Pairing of 12 active protons in the orbits above ¹³²Sn: quasi-spin bounds

Above a frozen core, the model keeps four levels (g7/2, d5/2, d3/2, h11/2) at ε = 0, 1, 2.4, 2.8 MeV, with room for Ω = 4, 3, 2, 6 time-reversed pairs. All 12 protons are paired (seniority 0). With p_j pairs in level j, and S₊ = Σ S_j₊ creating a pair in any state,
H = 2 p₂ + 4.8 p₃ + 5.6 p₄ − G S₊S₋, G = 0.5 MeV.
Bound the lowest energy E in this sector.

Bounds are rounded outwards (lower ones down, upper ones up), and the terms that go into them to the safe side. Gaps come from the printed numbers, unless stated otherwise.

The levels are quasi-spins 2, 3/2, 1, 3, with S_j₊S_j₋ = p_j(Ω_j − p_j + 1). The Fermi sea p = (4, 2, 0, 0) gives E ≤ 4 − 0.5·(4·1 + 2·2) = 0. The total quasi-spin is ≤ 15/2, so its Casimir gives S₊S₋ ≤ 6·10 = 60 and E ≥ 4 − 0.5·60 = −26. The state φ that attains 60 fills each level to 2/5, and has energy (2/5)·49.2 − 30 ≤ −10.32.

Pair vibrations (RPA). Close the lowest two levels, with seven pairs and energy 6. Let b = S_j₋/√Ω_j above and S_j₊/√Ω_j below. Then b†b is at most the number of excitations and [b, b†] ≤ 1, so Bogoliubov's sum of squares for true bosons, if stable, still bounds H from below. Give the bosons the coupling 0.13, and bound the other 0.37 of G by the Casimir. The modes solve
4/z + 3/(z − 2) + 2/(4.8 − z) + 6/(5.6 − z) = 1/0.13.
At z = 3.033 the left side is at most 1.31883 + 2.90417 + 1.13187 + 2.33736 < 1/0.13, so this chemical potential is stable, and the roots below that are ≤ 0.498 and 3.033. Their shifts from the closed levels give the zero-point energy, and the missing pair counts at the chemical potential, so E ≥ 6 − 3.033 − (0.498 − 0) − (3.033 − 2) − 0.37·60 ≥ −20.77.

Schur complement. The state φ draws 6 of 15 places without replacement, so its energy variance is (6·9/14)·[246.24/15 − (49.2/15)²] ≤ 21.823. Orthogonal to φ the quasi-spin is ≤ 13/2, so S₊S₋ ≤ 5·9 and H ≥ 4 − 0.5·45 = −18.5. The lower root of (−10.32 − E)(−18.5 − E) = 21.823 gives E ≥ −20.62.

Barta. No off-diagonal element of H is positive, so E is at least the least local energy Hψ/ψ of any ψ > 0. With the amplitude Π x_j^p_j on each placement of the 6 pairs, Hψ/ψ = Σ 2ε_j p_j − G[6 + (Σ p_j/x_j)(Σ (Ω_j − p_j) x_j)]. For x = 1, 0.708, 0.513, 0.474, the five lowest of the 50 fillings p and the highest are
(0, 0, 0, 6): 33.6 − 0.5·(6 + 12.659·7.15) ≥ −14.66
(0, 0, 1, 5): 32.8 − 0.5·(6 + 12.498·7.111) ≥ −14.64
(0, 0, 2, 4): 32 − 0.5·(6 + 12.338·7.072) ≥ −14.63
(3, 3, 0, 0): 6 − 0.5·(6 + 7.238·4.87) ≥ −14.63
(4, 2, 0, 0): 4 − 0.5·(6 + 6.825·4.578) ≥ −14.63
(3, 0, 0, 3): 16.8 − 0.5·(6 + 9.33·5.572) ≥ −12.20
So E ≥ −14.66.

Two-level pieces. Write H as a sum of three pieces, each with one step of the spectrum and a share of G, so that E is at least the sum of their minima. With q pairs above level k, a piece is tridiagonal in q, for two quasi-spins that Perron–Frobenius makes maximal.
k | piece | quasi-spins | q | lowest ≥
1 | 2 q − 0.17 S₊S₋ | 2, 11/2 | 2 to 6 | −2.636
2 | 2.8 q − 0.26 S₊S₋ | 7/2, 4 | 0 to 6 | −8.585
3 | 0.8 q − 0.07 S₊S₋ | 9/2, 3 | 0 to 6 | −2.815
Piece 1 has diagonal (−0.08, 0.39, 1.54, 3.37, 5.88) and off-diagonal −0.17·(√108, √192, √210, 12). Shifted by 2.636, its pivots are 2.56, 1.80, 1.10, 0.497, 0.14 > 0.
Piece 2 has diagonal (−3.12, −3.18, −2.2, −0.18, 2.88, 6.98, 12.12) and off-diagonal −0.26·(√96, √210, √288, √300, √240, √126). Shifted by 8.585, its pivots are 5.47, 4.22, 3.02, 1.96, 1.10, 0.797, 10 > 0.
Piece 3 has diagonal (−1.68, −1.37, −0.78, 0.09, 1.24, 2.67, 4.38) and off-diagonal −0.07·(12, √250, √288, √252, √160, √54). Shifted by 2.815, its pivots are 1.14, 0.823, 0.547, 0.326, 0.264, 2.52, 7.1 > 0.
Summing all three, E ≥ −14.04.

The projected BCS state (S₁₊ + 0.75 S₂₊ + 0.51 S₃₊ + 0.46 S₄₊)⁶|0⟩/6! has a squared norm of about 47.1, the t⁶ coefficient of (1 + t)⁴ (1 + 0.5625 t)³ (1 + 0.2601 t)² (1 + 0.2116 t)⁶. It has ⟨p⟩ ≈ 2.53, 1.44, 0.572, 1.46 and, from unrounded values, Σ 2ε_j⟨p_j⟩ ≤ 13.80609 and ⟨S₊S₋⟩ ≥ 54.12645, so E ≤ 13.80609 − 0.5·54.12645 ≤ −13.2571. Barta's least and greatest local energies Hψ/ψ for a converged ψ > 0 (50 components, 10 ms) give −13.2625 ≤ E ≤ −13.2624, with ⟨p⟩ ≈ 2.53, 1.44, 0.570, 1.46. That upper bound is a gain of 13.2624 MeV on the sea, of which this projected state misses 0.040%.

The column G = 0.5 gives the gap from each lower bound above to −13.2624, as a share of that gain. The other two use their own gains, and retuned, unrounded bounds.
method | G = 0.125 | G = 0.5 | G = 2 | time
Casimir | 1144% | 96% | 17% | <1 ms
bosons | 143% | 57% | 11% | 70 ms
Schur | 1059% | 55% | 0.74% | <1 ms
Barta | 170% | 11% | 0.42% | 20 ms
two-level pieces | 165% | 5.9% | 0.22% | 30 ms